A renormalized lower bound for the XZ chain with second-neighbour bonds

Each site n ∈ ℤ has a spin ½, with Pauli matrices Xₙ, Yₙ, Zₙ, and

H = Σₙ [−XₙXₙ₊₁ − 2 ZₙZₙ₊₁ + 0.5 (XₙXₙ₊₂ + ZₙZₙ₊₂)].

Bound the ground-state energy per site, e, by consistent marginals that a matrix-product tensor compresses.

Bounds are rounded outwards (lower ones down, upper ones up). Gaps come from the printed numbers.

Take the matrix-product state with A(↑) = [[7, 0], [0, 0]] and A(↓) = [[0, 3], [3, 0]]. On the entries 11, 12, 22 of a symmetric M, its transfer map M → ΣAMAᵀ is [[49, 0, 9], [0, 9, 0], [9, 0, 0]], with leading eigenvalue (49 + 5√109)/2 ≈ 50.60. Contracting with the fixed point [[0.849, 0], [0, 0.151]] (shown rounded) on both sides gives ⟨XₙXₙ₊₁⟩ = 0.3339, ⟨ZₙZₙ₊₁⟩ = 0.8812, ⟨XₙXₙ₊₂⟩ = 0.0594 and ⟨ZₙZₙ₊₂⟩ = 0.7662, so e ≤ −1.6835. Bond dimension χ = 48 gives e ≤ −1.69526. The best product state found has −1.50000, which puts the correlation energy at about 0.19526. Gaps to −1.69526, in brackets below, are fractions of that.

Minimizing the energy over density matrices of a window whose left and right marginals agree gives e ≥ −1.792 on 3 sites (50%), −1.792 on 4 (50%), −1.733 on 5 (19%), −1.733 on 6 (19%), −1.713 on 7 (9.1%) and −1.713 on 8 (9.1%), the last in 17 s.

Beyond six sites, keep only ω = (1⊗W⊗1)ρ(1⊗W⊗1)ᵀ, of side 4χ², where W sends the inner spins to the product of their matrices: ↑↑ → [[49, 0], [0, 0]], ↑↓ → [[0, 21], [0, 0]], ↓↑ → [[0, 0], [21, 0]], ↓↓ → [[9, 0], [0, 9]], and so on. If R and L multiply in one more spin's matrix on the right and on the left, the next length's ω′ ⪰ 0 has tr_right ω′ = (1⊗R)ω(1⊗R)ᵀ and tr_left ω′ = (L⊗1)ω(L⊗1)ᵀ. The state is also averaged over the rotation by π about z and the rotation by π about x, which the six-site ρ must respect. The true state meets all these conditions whatever the tensor, so each entry below is a lower bound on e. A column ends when it stalls, closes the gap or reaches a preset length.

sites | side of ρ | the tensor above | a χ = 3 tensor with energy −1.6931 | a χ = 4 tensor with energy −1.69496
8 | 256 | −1.713 (9.1%), 0.2 s | −1.713 (9.1%), 0.7 s | −1.713 (9.1%), 3 s
12 | 4096 | −1.708 (6.5%), 0.3 s | −1.7006 (2.7%), 2 s | −1.7003 (2.6%), 15 s
16 | 65536 | −1.708 (6.5%), 0.5 s | −1.6977 (1.2%), 2 s | −1.6974 (1.1%), 28 s
24 | 2²⁴ | not run | −1.6967 (0.74%), 5 s | −1.69625 (0.51%), 53 s
32 | 2³² | not run | −1.6966 (0.69%), 8 s | not run

Compression leaves a gap of 0.00099 at best in this table, 18 times smaller than the 0.01774 of eight full sites. A random χ = 2 tensor gives −1.7047 (4.8%) on 12 sites, which beats the tensor above there. Altogether −1.69625 ≤ e ≤ −1.69526. The lower bound comes from the table's entry for 24 sites and χ = 4, and the upper from the state with χ = 48, by separate certificates that are not printed.

uncertified mean | optimum on 24 sites, χ = 4 | a trial state of large χ
XₙXₙ₊₁ | 0.3529 | 0.3483
ZₙZₙ₊₁ | 0.8582 | 0.8617
XₙXₙ₊₂ | 0.0244 | 0.0243
ZₙZₙ₊₂ | 0.7217 | 0.7286